23 + 10 unequal charges on the sphere S² with the Coulomb repulsion 1/r

33 classical particles lie on the unit sphere in ℝ³: 23 of kind A with charge q = 1 and 10 of kind B with charge q = 10. A pair at chord distance r has the energy qq′ times 1/r. Enclose the lowest total energy E₀.

Bounds are rounded outwards (lower ones down, upper ones up). Unless stated otherwise, gaps come from the printed bounds, and shares of the gap are rounded so that they add up.

With t = x·y = 1 − r²/2, two unit charges have f(t) = 1/(2 − 2t)^(1/2). The zonal polynomials of S² are P₁ = t, P₂ = (3t² − 1)/2, P₃ = (5t³ − 3t)/2, P₄ = (35t⁴ − 30t² + 3)/8, … By the addition theorem, Σ_ij z_i z_j P_k(t_ij) ≥ 0 for any weights z.

First take z = q. Then any h = Σ c_k P_k ≤ f with c₁, c₂, … ≥ 0 gives E₀ ≥ [15129c₀ − 1023h(1)]/2, as Σq = 123 and Σq² = 1023. That is the Delsarte–Yudin problem for M = 5043/341 ≈ 14.789 equal particles. If their low multipoles vanished, a particle's partners would have Σ t^j = M⟨t^j⟩ − 1, with the uniform average ⟨t^j⟩, that is −1, 3.9296, −1, 1.9578, −1, 1.1127, … The best h of degree m touches f at the nodes t of their Gauss or Radau rule, with weights w, and proves 511.5 Σ w f. The table uses the unrounded t and w.
m | t (w) | f(t) | lower bound
1 | −0.073 (13.79) | 0.6828 | 4815
2 | −1 (3.38), 0.229 (10.41) | 0.5000, 0.8053 | 5151
3 | −0.622 (6.63), 0.437 (7.16) | 0.5552, 0.9420 | 5332
4 | −1 (1.4), −0.388 (6.62), 0.515 (5.77) | 0.5000, 0.6001, 1.016 | 5386.4
5 | −0.839 (3), −0.226 (5.67), 0.547 (5.12) | 0.5214, 0.6386, 1.050 | 5401.9

A single h touches f at the same t for all pairs, whatever their charges. Instead give pairs of the kinds a and b their own h_ab = c_ab + Σ G_k[a, b] P_k ≤ f. If the matrices G_k are positive semidefinite, each multipole term T_k = ½ Σ_ij q_i q_j G_k[a_i, a_j] P_k(t_ij) is nonnegative, and E is a constant plus Σ_pairs qq′(f − h_ab) + Σ T_k. A certificate of degree 4, checked in interval arithmetic, is
h_AA = 0.84609 + 0.6615 P₁ + 0.4603 P₂ + 0.3268 P₃ + 0.1819 P₄
h_AB = 0.84916 + 0.589 P₁ + 0.36 P₂ + 0.1929 P₃ + 0.0727 P₄
h_BB = 0.83156 + 0.5245 P₁ + 0.2816 P₂ + 0.1185 P₃ + 0.0298 P₄
The G_k pass an exact positivity test, with determinants 3.6×10⁻⁵, 2.0×10⁻⁵, 0.0015, 0.00014. The constant is qq′c_ab for each pair, less ½q² Σ_k G_k[a, a] for each particle:
E₀ ≥ 253 × 0.84609 + 2300 × 0.84916 + 4500 × 0.83156 − 11.5 × 1.6305 − 500 × 0.9544 = 5413.19802.

Semidefinite programs give the best certificates. The middle columns are the dual optimum's nearest shell with at least 0.05 partners, as t (partners), and are uncertified.
degree | A around A | A around B | B around B | lower bound | seconds
1 | 0.051 (22) | −0.024 (23) | −0.104 (9) | 4818 | 0.08
2 | 0.4 (18.26) | 0.298 (16.83) | 0.18 (6.89) | 5159 | 0.1
4 | 0.759 (13.48) | 0.611 (7.54) | 0.426 (4.38) | 5413.5 | 0.2
7 | 0.887 (5.61) | 0.692 (6.54) | 0.426 (4.15) | 5460.5 | 0.3
10 | 0.916 (1.89) | 0.74 (6.68) | 0.425 (3.34) | 5473.02 | 0.5
16 | 0.917 (1.33) | 0.751 (6.47) | 0.442 (2.58) | 5475.38 | 0.9
24 | 0.917 (1.34) | 0.751 (6.47) | 0.442 (2.58) | 5475.39 | 1.7

The best of 800 numerical descents (point group C1) has its nearest pairs in these ranges (up to four in a row).
pairs | t (partners) | energy of all such pairs
A around A | 0.94 to 0.87 (1.83), 0.74 to −0.93 (20.17) | 224.191
A around B | 0.78 to 0.73 (5.8), 0.65 (0.1), 0.57 to 0.26 (2.3), 0.17 to −0.76 (12.2) | 1969.460
B around B | 0.47 to 0.4 (2.6), 0.25 to 0.15 (2.2), −0.28 to −0.44 (1), −0.52 to −0.63 (1.4) | 3283.151
So 5475.39 ≤ E₀ ≤ 5476.81. Relative to the correlation energy (the 1576 saved over random positions), the gap is 4.8% with a single h of degree 5, and with matrices 42% at degree 1, 20% at 2, 4.0% at 4, 1.0% at 7, 0.24% at 10, 0.091% at 16 and 0.090% at 24.

From unrounded values, the last gap comes from f − h on AB pairs (18%), T₁ (17%), T₂ (9%), f − h on AA pairs (6%) and other terms, each no larger (50% in all). In the degree-24 certificate, the top eigenvectors of G₁, G₂, …, times the charges, weight a B 8.2, 6.67, 4.99, 3.34, 1.77, 0.43, −0.63, −1.34 times as much as an A, against the charge ratio 10.